Weighted Anderson clusters for a spin-½ Heisenberg strip with five sites, one triangle and two pendant spins per cell

Each cell n ∈ ℤ has spins aₙ, bₙ, cₙ, dₙ and fₙ of length ½ (ħ = 1), and

H = Σₙ [2 aₙ·bₙ + aₙ·dₙ + bₙ·cₙ + bₙ·dₙ + dₙ·fₙ + dₙ·aₙ₊₁].

Bound the ground-state energy per cell, e, by sharing each coupling among its copies in a finite cluster, equally and then optimally.

Gaps come from the printed, rounded bounds.

If the translates of K add up to H, then e is at least K's lowest level. All bounds are verified and rounded outwards. On the consecutive sites d₁, f₁, a₂, b₂, c₂, d₂ (written d₁…d₂), equal shares give

K = 2 a₂·b₂ + a₂·d₂ + b₂·c₂ + b₂·d₂ + d₁·f₁ + d₁·a₂.

The sectors of K begin at −2.593 for total spin 0 (5 multiplets), −2.470 for 1 (9), −1.360 for 2 (5) and 1.75 for 3 (1). The lowest is a root of 256λ⁴ + 1024λ³ + 672λ² − 736λ − 147. So e ≥ −2.593.

On d₁…f₂, equal shares give

K = 2 a₂·b₂ + a₂·d₂ + b₂·c₂ + b₂·d₂ + (1/2) (d₁·f₁ + d₂·f₂) + d₁·a₂.

The sectors of K begin at −2.5664 for total spin ½ (14 multiplets), −2.067 for 3/2 (14), −1.352 for 5/2 (6) and 1.75 for 7/2 (1). So e ≥ −2.567.

The lowest multiplet has ⟨d₁·f₁⟩ = −0.50 and ⟨d₂·f₂⟩ = −0.72. To first order, moving part of a positive coupling to a copy with a higher mean raises the level. Optimizing and rounding gives

K = 2 a₂·b₂ + a₂·d₂ + b₂·c₂ + b₂·d₂ + 0.75 d₁·f₁ + 0.25 d₂·f₂ + d₁·a₂.

The sectors of K begin at −2.533 for total spin ½, −2.253 for 3/2, −1.355 for 5/2 and 1.75 for 7/2. So e ≥ −2.533. This cluster's −2.532 in the table below uses the shares before rounding.

Matrix-product states of bond dimension χ give e ≤ −2.429 (χ = 2), −2.4860 (χ = 4), −2.4907 (χ = 8) and −2.4908 (χ = 16 to 48). For 13 of the 35 clusters tried, picked by their results, the table has the lower bound with equal shares, that level's total spin, and the bound with optimized shares. A gap is the distance to −2.4908 as a fraction of |e| ≈ 2.4908.

cluster | spins | states | equal shares | total spin | gap | optimized | gap | time
d₁…d₂ | 6 | 64 | −2.593 | 0 | 4.1% | −2.593 | 4.1% | 0.02 s
d₁…f₂ | 7 | 128 | −2.567 | ½ | 3.1% | −2.532 | 1.7% | 0.03 s
d₁…a₃ | 8 | 256 | −2.561 | 1 | 2.8% | −2.518 | 1.1% | 0.04 s
a₁…d₂ | 9 | 512 | −2.570 | ½ | 3.2% | −2.4993 | 0.34% | 0.09 s
b₁…f₂ | 9 | 512 | −2.846 | ½ | 14% | −2.532 | 1.7% | 0.05 s
c₁…a₃ | 9 | 512 | −2.561 | degenerate | 2.8% | −2.518 | 1.1% | 0.05 s
d₁…b₃ | 9 | 512 | −2.815 | ½ | 13% | −2.517 | 1.1% | 0.09 s
f₁…c₃ | 9 | 512 | −2.542 | degenerate | 2.1% | −2.537 | 1.9% | 0.05 s
f₁…d₃ | 10 | 1024 | −2.570 | degenerate | 3.2% | −2.4993 | 0.34% | 0.2 s
d₁…d₃ | 11 | 2048 | −2.540 | ½ | 2.0% | −2.4973 | 0.26% | 0.2 s
d₁…f₃ | 12 | 4096 | −2.531 | 1 | 1.6% | −2.4973 | 0.26% | 0.6 s
d₁…a₄ | 13 | 8192 | −2.534 | 3/2 | 1.7% | −2.4971 | 0.25% | 2 s
a₁…d₃ | 14 | 16384 | −2.541 | 1 | 2.0% | −2.4940 | 0.13% | 9 s

So −2.4940 ≤ e ≤ −2.4908. The lower bound comes from the row a₁…d₃, by a separate certificate that is not printed. Optimized, d₁…a₃ already beats the −2.531 of twelve spins with equal shares. The cluster f₁…c₃, which cuts d₁·f₁, d₁·a₂ on the left and a₃·d₃, b₃·d₃ on the right, leaves an optimized gap of 0.0462, which is 5.4 times the 0.0085 of a₁…d₂, which cuts d₀·a₁ on the left and d₂·f₂, d₂·a₃ on the right. On d₁…d₃ optimizing gains 0.0427. With the rest kept equal, reweighting aₙ·bₙ alone recovers 21% of the unrounded gain; aₙ·dₙ, bₙ·cₙ, bₙ·dₙ, dₙ·fₙ and dₙ·aₙ₊₁ alone, 95% (separate gains need not add up).

On a₁…d₃, the rounded shares below, listed from left to right, prove e ≥ −2.4953. This cluster's −2.4940 in the table above uses the shares before rounding. At the optimum, some state of the lowest level gives all copies of a term one mean. The means are uncertified.

term | copies' means at equal shares | new shares | common mean at the optimum | trial state
aₙ·bₙ | −0.66, −0.57, −0.42 | 0.05, 1, 0.95 | −0.584 | −0.588
aₙ·dₙ | −0.05, −0.03, −0.49 | 0.19, 0.55, 0.26 | −0.085 | −0.069
bₙ·cₙ | −0.29, −0.36, −0.56 | 0, 0.49, 0.51 | −0.364 | −0.358
bₙ·dₙ | 0.01, −0.02, 0.23 | 0.15, 0.52, 0.33 | 0.010 | 0.001
dₙ·fₙ | −0.65, −0.66 | 0.46, 0.54 | −0.658 | −0.661
dₙ·aₙ₊₁ | −0.27, −0.25 | 0.48, 0.52 | −0.230 | −0.227

Periodic rings have the uncertified energies per cell −2.4913 for 2 cells (inside [−2.4940, −2.4908]) and −2.490814 for 3 (inside).

With coupling J on aₙ·dₙ, bₙ·cₙ, bₙ·dₙ, dₙ·fₙ and dₙ·aₙ₊₁, the cluster d₁…f₂ has these rounded best shares. The upper bounds use χ ≤ 16.

J | equal-share bound | shares of dₙ·fₙ | e ≥ | e ≤
0.25 | −1.70022 | 0.24, 0.01 | −1.699635 | −1.699572
0.5 | −1.9326 | 0.45, 0.05 | −1.9276 | −1.9260
1.5 | −3.467 | 1, 0.5 | −3.428 | −3.243
2 | −4.505 | 1.25, 0.75 | −4.478 | −4.132